Cluster expansion of a lattice gas on the strained kagome lattice: how to share the energy among clusters

The infinite strained kagome lattice has sites (1,−1), (1,1) of type A and (2,0) of type B, repeated with periods (4,0) and (2,2), with metric R² = x² + 4y². Each site has an occupation n = 0 or 1, and H = Σ V nᵢnⱼ + Σ W nᵢnⱼnₖ − Σ μ nᵢ, counting each pair once, with couplings labelled by symmetry class. W acts on every image of the triangle (−1,1), (1,1), (0,2) (2/3 per site).

class | R² | example | pairs per site
1 | 4 | (−1,1) to (1,1), A–A | 2/3
2 | 5 | (1,1) to (2,0), A–B | 4/3

Bound the ground-state energy per site, E₀, for (V₁, V₂, W, μ) = (3, 2, 1, 2) and (4, 1, −2, 4).

With spatial averages θ = ⟨n⟩, P = ⟨nᵢnⱼ⟩ and T = ⟨nᵢnⱼnₖ⟩, the energy per site is E = (2/3)V₁P₁ + (4/3)V₂P₂ + (2/3)WT − (2/3)μθ_A − (1/3)μθ_B. If a cluster's energy ε averages to E over its symmetry images, then E₀ ≥ min ε. Equal shares divide each coefficient by the number of such terms in the cluster. Optimized shares, from a linear program, move weight between terms that are congruent under the lattice's symmetries. Consistent marginals also allow differences of congruent products that are not in H, which average to zero too. Every bound is checked exactly on all states. The clusters need not be nested, and a site's letter also stands for its value.

sites | cluster | terms in θ_A, θ_B, P₁, P₂, T | states up to symmetry
5 | a (1,−1), b (3,−1), c (2,0), d (1,1), e (3,1) | 4, 1, 2, 4, 2 | 14
6 | a (0,−2), b (−1,−1), c (1,−1), d (−1,1), e (1,1), f (0,2) | 4, 2, 2, 4, 2 | 24
7 | a (−2,0), b (2,0), c (−3,1), d (−1,1), e (1,1), f (3,1), g (0,2) | 4, 3, 3, 6, 3 | 72
10 | a (−3,−1), b (−1,−1), c (1,−1), d (3,−1), e (−2,0), f (2,0), g (−3,1), k (−1,1), l (1,1), m (3,1) | 8, 2, 6, 8, 4 | 288
12 | a (0,−2), b (−3,−1), c (−1,−1), d (1,−1), e (3,−1), f (−2,0), g (2,0), k (−3,1), l (−1,1), m (1,1), o (3,1), p (0,2) | 8, 4, 6, 12, 6 | 1104

The 5-site cluster can be checked by hand. The table below lists its states up to symmetry, with their sums of the terms in θ_A, θ_B, P₁, P₂, T, and their energies.
For (3, 2, 1, 2), equal shares for (θ_A, θ_B, P₁, P₂, T) are (−1/3, −2/3, 1, 2/3, 1/3), which gives ε₁ ≥ −2/3.
For (4, 1, −2, 4), equal shares are (−2/3, −4/3, 4/3, 1/3, −2/3), which gives ε₂ ≥ −2.

abcde | sums of its terms | 3ε₁ | 3ε₂
00000 | 0, 0, 0, 0, 0 | 0 | 0
00001 | 1, 0, 0, 0, 0 | −1 | −2
00011 | 2, 0, 1, 0, 0 | 1 | 0
00100 | 0, 1, 0, 0, 0 | −2 | −4
00101 | 1, 1, 0, 1, 0 | −1 | −5
00111 | 2, 1, 1, 2, 1 | 4 | −4
01001 | 2, 0, 0, 0, 0 | −2 | −4
01010 | 2, 0, 0, 0, 0 | −2 | −4
01011 | 3, 0, 1, 0, 0 | 0 | −2
01101 | 2, 1, 0, 2, 0 | 0 | −6
01110 | 2, 1, 0, 2, 0 | 0 | −6
01111 | 3, 1, 1, 3, 1 | 5 | −5
11011 | 4, 0, 2, 0, 0 | 2 | 0
11111 | 4, 1, 2, 4, 2 | 10 | −4

For (3, 2, 1, 2), take vacancies on type A and particles on type B. Its moments (θ_A, θ_B, P₁, P₂, T) are (0, 1, 0, 0, 0), so E₀ ≤ −2/3. The table gives a lowest state of each cluster under equal shares, and its lower bounds. Gaps, in brackets, are relative to the ordering energy (a uniformly random configuration’s energy minus this one’s), 1/4 + 2/3 = 11/12. Consistent marginals gain nothing over optimized shares on these clusters. An entry “same” repeats the bound to its left.

sites | lowest state | equal | optimized
5 | 00100 | −2/3 | same
6 | 001001 | −2/3 | same
7 | 0010011 | −8/9 (24%) | −2/3
10 | 0000110000 | −2/3 | same
12 | 110010010011 | −1 (36%) | −2/3

So E₀ = −2/3. On 7 sites equal shares pick 0010011, which, averaged over the cluster's symmetries, gives ⟨d⟩ = 0 but ⟨c⟩ = 1, although these are congruent.

For (4, 1, −2, 4), take vacancies only where x + y ≡ 0 mod 4 (3-site cell). Its moments are (1/2, 1, 0, 1/2, 0), so E₀ ≤ −2. Gaps, in brackets, are relative to the ordering energy, −7/6 + 2 = 5/6. Consistent marginals gain nothing over optimized shares on these clusters.

sites | lowest state | equal | optimized
5 | 01101 | −2 | same
6 | 101011 | −2 | same
7 | 1110011 | −20/9 (27%) | −2
10 | 1011111011 | −19/9 (13%) | −2
12 | 110011110011 | −20/9 (27%) | −2

So E₀ = −2. On 7 sites equal shares pick 1110011, which gives ⟨ac⟩ = 1 but ⟨dg⟩ = 0.

The linear programs for the two largest clusters took 0.07 s on 10 sites and 0.2 s on 12 sites.